Replacing the long-range repulsion in an eight-dot piece of the triangular lattice by a short-range lower bound

The dots, with one orbital each, lie on a triangular grid:

 1   2       3   4
   5   6   7
             8

The nine nearest-neighbour bonds are 1–2, 3–4, 5–6–7–8, 1–5, 2–5, 2–6 and 3–7. The Hamiltonian is H = −t Σ hᵢⱼ + U Σ nᵢ↑nᵢ↓ + Σ Vᵢⱼnᵢnⱼ, where hᵢⱼ = Σσ (c†ᵢσ cⱼσ + h.c.) hops along a bond. Here t = 1 and U = 8, so energies are in units of t. The last sum has each pair of dots once. At r spacings apart, Vᵢⱼ is 2/r rounded to 0.01.

E₀ is the lowest energy of this finite extended Hubbard model with six electrons. How much of the repulsion can a short-range model keep, while staying below it as an operator?

Bounds are rounded outwards (lower ones down, upper ones up), and the uniform repulsion W is rounded down. Errors come from the printed numbers.

Up to one-body terms the repulsion is ½Σᵢⱼ Vᵢⱼnᵢnⱼ, with Vᵢᵢ = U. Its rows are:
dot 1: 8.00, 2.00, 0.67, 0.50, 2.00, 1.15, 0.76, 0.58
dot 2: 2.00, 8.00, 1.00, 0.67, 2.00, 2.00, 1.15, 0.76
dot 3: 0.67, 1.00, 8.00, 2.00, 0.76, 1.15, 2.00, 1.15
dot 4: 0.50, 0.67, 2.00, 8.00, 0.55, 0.76, 1.15, 1.00
dot 5: 2.00, 2.00, 0.76, 0.55, 8.00, 2.00, 1.00, 0.76
dot 6: 1.15, 2.00, 1.15, 0.76, 2.00, 8.00, 2.00, 1.15
dot 7: 0.76, 1.15, 2.00, 1.15, 1.00, 2.00, 8.00, 2.00
dot 8: 0.58, 0.76, 1.15, 1.00, 0.76, 1.15, 2.00, 8.00

Put xᵢ = nᵢ − ρᵢ, with ρ = (0.89, 0.56, 0.87, 1, 0.64, 0.66, 0.45, 0.93) rounded from the density of H's numerical ground state, so that Σxᵢ = 0; all eigenvalues below are on such neutral vectors. If V − W is positive semidefinite on them, dropping ½x·(V − W)x can only lower the energy. This is Onsager's argument, and it leaves the repulsion W and a one-body potential. The simpler model's ground state, tried in the full H, also gives an upper bound. A uniform on-site W can be as large as V's least eigenvalue, 5.269, whose charge pattern is (0.21, −0.25, 0.34, −0.17, −0.29, 0.53, −0.59, 0.21). With W = 5.26, the dropped term's mean in H's numerical ground state is spread over V's eigenvectors as follows.

eigenvalue v | ⟨x²⟩ along it | ½(v − 5.26)⟨x²⟩
5.269 | 0.4042 | 0.002
5.648 | 0.2903 | 0.056
5.959 | 0.4037 | 0.141
6.212 | 0.2534 | 0.121
6.809 | 0.1779 | 0.138
7.652 | 0.1075 | 0.129
9.783 | 0.0707 | 0.160

A small semidefinite program then chooses, for each of three ranges, a W that is positive semidefinite on neutral vectors and makes that mean nearly least, and V − W ⪰ 0 is checked exactly after rounding. The table has each entry where some W isn't 0.

dot or pair | V | W on-site | W up to one bond | W up to two bonds
1 | 8.00 | 5.13 | 7.53 | 7.96
2 | 8.00 | 5.99 | 6.77 | 7.44
3 | 8.00 | 5.04 | 6.12 | 6.52
4 | 8.00 | 6.14 | 6.15 | 7.00
5 | 8.00 | 5.96 | 6.84 | 7.72
6 | 8.00 | 4.70 | 5.93 | 7.34
7 | 8.00 | 5.17 | 6.70 | 6.46
8 | 8.00 | 5.55 | 7.03 | 6.70
1–2 | 2.00 | 0 | 1.25 | 1.78
1–5 | 2.00 | 0 | 1.23 | 1.88
2–5 | 2.00 | 0 | 0.89 | 1.66
2–6 | 2.00 | 0 | 0.42 | 1.42
3–4 | 2.00 | 0 | 0.29 | 0.87
3–7 | 2.00 | 0 | 0.60 | 0.55
5–6 | 2.00 | 0 | 0.45 | 1.55
6–7 | 2.00 | 0 | 0.56 | 0.91
7–8 | 2.00 | 0 | 1.01 | 0.66
1–6 | 1.15 | 0 | 0 | 0.83
2–7 | 1.15 | 0 | 0 | 0.14
3–6 | 1.15 | 0 | 0 | 0.14
3–8 | 1.15 | 0 | 0 | −0.01
4–7 | 1.15 | 0 | 0 | −0.06
5–7 | 1.00 | 0 | 0 | 0.11
6–8 | 1.15 | 0 | 0 | 0.25

Each interacting model's energy is certified by Cholesky factorization in every spin sector, in about 1.3 s. The best determinant found, which breaks spin symmetry with |n↑ − n↓| up to 0.94, gives 11.957, which is 0.971 above the last row's upper bound. Errors are measured from that bound, as shares of this correlation energy.

W | largest eigenvalue of V − W | dropped term's mean in H's state | Σ⟨nᵢ↑nᵢ↓⟩ in the simpler model | E₀ ≥ | E₀ ≤ | lower bound's error
none (Hartree) | 9.78 | 5.237 | 1.29 | 2.494 | 16.627 | 875%
uniform on-site | 4.52 | 0.747 | 0.29 | 10.171 | 11.065 | 84%
on-site | 4.26 | 0.601 | 0.28 | 10.320 | 11.060 | 69%
up to one bond | 2.06 | 0.135 | 0.25 | 10.844 | 10.992 | 15%
up to two bonds | 0.30 | 0.050 | 0.24 | 10.935 | 10.987 | 5.3%
all of V | 0.00 | 0.000 | 0.24 | 10.985 | 10.986 | –

Cutting V off in the fluctuations x, while keeping the one-body potential, isn't safe. Taking U alone or U and the bonds' Vᵢⱼ as W leaves least eigenvalues of −2.73 and −2.31 in V − W, and gives energies of about 12.456 and 11.049, both above E₀.